Sum-rule bounds on the polarizability of cis-FNNF

FNNF is a chain F–N–N–F with dihedral angle τ (0° is cis), with its middle bond along z, lying in the yz plane when planar. It has F–N = 1.38 Å, N–N = 1.22 Å, ∠FNN = 115° and τ = 0°. Ĥ is the Coulomb Hamiltonian of 8 electrons (24 more are frozen) in 8 orbitals: 5b₂² 7a₁² 6b₂² 2b₁² of Hartree–Fock (RHF) in aug-cc-pVDZ, and the 4 virtual combinations spanning their coupled response to an electric field along z. Its rounded integrals define a finite-basis problem, not the continuum one. Energies are in Eh, with totals counted from E(RHF) = −307.624 Eh. The Fock levels are 5b₂ −0.706 (96% on F), 7a₁ −0.608 (65% on N), 6b₂ −0.563 (62% on N), 2b₁ −0.559 (67% on N), v₁ 0.090 (95% on N), v₂ 0.173, v₃ 0.550 and v₄ 0.665. Percentages are uncertified weights of orbitals on sets of like atoms and, below, of vectors in excitations i → a of the RHF determinant (only the largest are listed).

ψ is the lowest of 480 ¹A₁ states (in C₂v). An excited state n, at ω above it, has strength s = |⟨n|Z|ψ⟩|², where Z sums the electrons' coordinates. Bound α_zz = 2Σs/ω in atomic units, from the sums m_k = Σsωᵏ, which are expectation values in ψ, and a sharp floor under ω. Bounds are rounded outwards. Widths are taken from the printed bounds; other table entries, intermediate steps and diagnostics use unrounded values.

Z takes ψ into 444 excited ¹B₂ states, as 34% 2b₁ → v₁, 29% 6b₂ → v₂ and 14% 5b₂ → v₄. The lowest (56% 6b₂ → v₂) has ω ≥ Δ = 0.417. Both ψ and Δ come from an untimed diagonalization, and are then verified. The sums are m₀ = 5.44320, m₁ = 3.41118, m₂ = 2.42526 and m₃ = 1.97685. Putting every ω at Δ gives Unsöld's α_zz ≤ 2m₀/Δ = 10.886/0.417 ≈ 26.2. The mean is a₁ = m₁/m₀ = 0.62669, so by convexity α_zz ≥ 10.886/0.62669 ≈ 17.3. With the variance b₁² = m₂/m₀ − a₁² ≈ 0.05282, the worst case is a 2×2 matrix with elements a₁, b₁ and a* that has one level at Δ. That needs a* = 0.417 + 0.05282/(0.62669 − 0.417) ≈ 0.6689, so α_zz ≤ 10.886/(0.62669 − 0.05282/0.6689) ≈ 19.9. From m₃ the true element is a₂ ≈ 0.9627, and 10.886/(0.62669 − 0.05282/0.9627) ≈ 19.03 is a lower bound again. In general the sums through m_2k fix k Lanczos steps, and α_zz = 2m₀/(a₁ − b₁²/(a₂ − b₂²/…)). As the derivatives of 1/ω alternate in sign, this is too low when cut off after a_k (Gauss), and too high when closed by the a* that puts a pole at Δ (Radau):
k | a_k | b_k | a* | α_zz ≥ | ≤ | width/middle
1 | 0.6267 | 0.2298 | 0.6689 | 17.3 | 19.9 | 14%
2 | 0.9627 | 0.3207 | 0.7671 | 19.03 | 19.34 | 1.6%
3 | 1.768 | 0.5741 | 0.7464 | 19.156 | 19.200 | 0.23%
4 | 1.675 | 0.7842 | 1.079 | 19.172 | 19.183 | 0.057%
5 | 2.283 | 0.8521 | 1.020 | 19.1759 | 19.1782 | 0.012%

The 5 steps take 1 ms. At k = 2, Gauss puts the rounded strengths 4.328 at 0.510 and 1.115 at 1.079, and Radau 2.151 at 0.417, 2.829 at 0.683 and 0.464 at 1.257. The uncertified spectrum's main lines are 3.07 at 0.474 (59% 2b₁ → v₁), 0.804 at 0.555 (90% 5b₂ → v₂) and 0.556 at 0.825 (52% 7a₁ → v₃). Radau's pole at Δ gives 53% of its bound, but the real level only 0.12% of α_zz. The upper side has 54% of the unrounded slack. The oscillator strengths sum to 2m₁ = 6.82, against 8 active electrons.

For comparison, coupled Hartree–Fock with all electrons and all of aug-cc-pVDZ gives α_zz = 27.7 (uncertified). At a frequency ν < 0.417, 2/ω becomes 1/(ω − ν) + 1/(ω + ν). At k = 5, the ν² coefficient of α_zz lies in [70.87, 71.07], and α_zz(ν) in:
ν | k = 1 | k = 2 | k = 5
0.13 | [18.1, 21.6] | [20.24, 20.77] | [20.4630, 20.4699]
0.25 | [20.6, 28.4] | [24.5, 26.5] | [25.148, 25.206]
0.38 | [27.4, 91.0] | [40.5, 73.7] | [45.1, 48.6]